Barta's bound for the XY model on a ring of 18 with second-neighbour bonds

For 18 spins 1/2, H = Σ (−SᵢˣSⱼˣ − SᵢʸSⱼʸ) over 36 bonds: the path 1–2–…–18, 1–3, 1–17, 1–18, 2–4, 2–18, 3–5, 4–6, 5–7, 6–8, 7–9, 8–10, 9–11, 10–12, 11–13, 12–14, 13–15, 14–16, 15–17, 16–18. Bound the lowest energy E with total Sᶻ = 0, and the step from E to the lowest energy with Sᶻ = 1.

Bounds are rounded outwards (lower ones down, upper ones up) unless marked “about”, and the stars' minima are rounded down. Errors and the step's range come from the printed bounds.

Every exchange element is −1/2, though the graph has odd loops, so E ≥ min Hψ/ψ for any ψ > 0 on the 48,620 configurations with 9 spins down. If a counts antiparallel bonds, ψ = 1 has Hψ/ψ = −0.5a. As a is at most 26 and averages 36×2×9×9/(18×17) = 324/17, −13 ≤ E ≤ −9.529.

Take ψ = tᵃ with t = 1.11. Exchanging an antiparallel bond's spins adds −½t^(the change in a) to the diagonal energy. The worst configuration at each a:
a | configurations | down spins of the worst | Hψ/ψ
26 | 90 | {1,2,5,6,9,10,13,14,16} | −½(4 + 22t⁻²) ≥ −10.928
24 | 2352 | {1,2,3,6,7,10,11,14,15} | −½(3t² + 6 + 15t⁻²) ≥ −10.936
22 | 9918 | {1,2,5,6,8,10,12,14,16} | −½(7t² + 6 + 9t⁻²) ≥ −10.965
20 | 14,436 | {1,2,3,7,8,9,12,14,15} | −½(11t² + 6 + 3t⁻²) ≥ −10.994
18 | 11,456 | {1,2,3,7,8,9,13,14,15} | −½(18t²) ≥ −11.089
16 | 6444 | {1,2,3,4,8,10,12,13,14} | −½(4t⁴ + 8t² + 4) ≥ −9.965
14 | 2664 | {1,2,3,4,9,10,11,12,14} | −½(6t⁴ + 7t² + t⁻²) ≥ −9.273
12 | 936 | {1…5,10,11,12,13} | −½(8t⁴ + 4t²) ≥ −8.537
10 | 270 | {1…5,7,8,9,10} | −½(4t⁴ + 2t² + 4) ≥ −6.269
8 | 36 | {1…8,10} | −½(2t⁴ + 5t² + t⁻²) ≥ −5.005
6 | 18 | {1…9} | −½(4t⁴ + 2t²) ≥ −4.269
So E ≥ −11.089. Raising t worsens the row a = 18, and lowering it a = 24. Numerically, those values of a hold 8.3% and 19% of the true state's weight.

For comparison, a star of d bonds with Sᶻ = m has its lowest level at −Δ/4 − ½√((d+1)²/4 + (Δ² − 1)m²) if |m| ≤ (d − 1)/2, where Δ = 0 is the zz coupling. Its polarized states, at Δd/4, lie higher. H is half the sum of the stars of 4 bonds around every site, with the minima −½√(2.5² − 1×0.5²), so E ≥ ½(−18×1.225) = −11.025.

The eigenvector certifies −10.29852 ≤ E ≤ −10.29851. Barta's and Rayleigh's bounds, each optimized, with parameters counted after symmetry and errors relative to that upper end:
  tᵃ (1 parameter, 0.1 s): −11.001 (6.8%) and −10.154 (1.4%)
  a factor per bond (2 parameters, 0.1 s): −11.001 (6.8%) and −10.167 (1.3%)
  + pairs at distance 2 (4 parameters, 0.2 s): −10.708 (4.0%) and −10.271 (0.27%)
  + all pairs (8 parameters, 0.2 s): −10.380 (0.79%) and −10.29768 (0.0081%)
Rayleigh's best t is about 1.190, and at its unrounded value Barta's bound is about −12.7.

With 8 spins down, such functions give [−10.264, −10.16454]. So by them alone the step lies between −10.264 + 10.29768 = 0.03368 and −10.16454 + 10.38 = 0.21546. That sector's eigenvector certifies [−10.16533, −10.16532], and the two eigenvectors narrow the difference to [0.13318, 0.1332].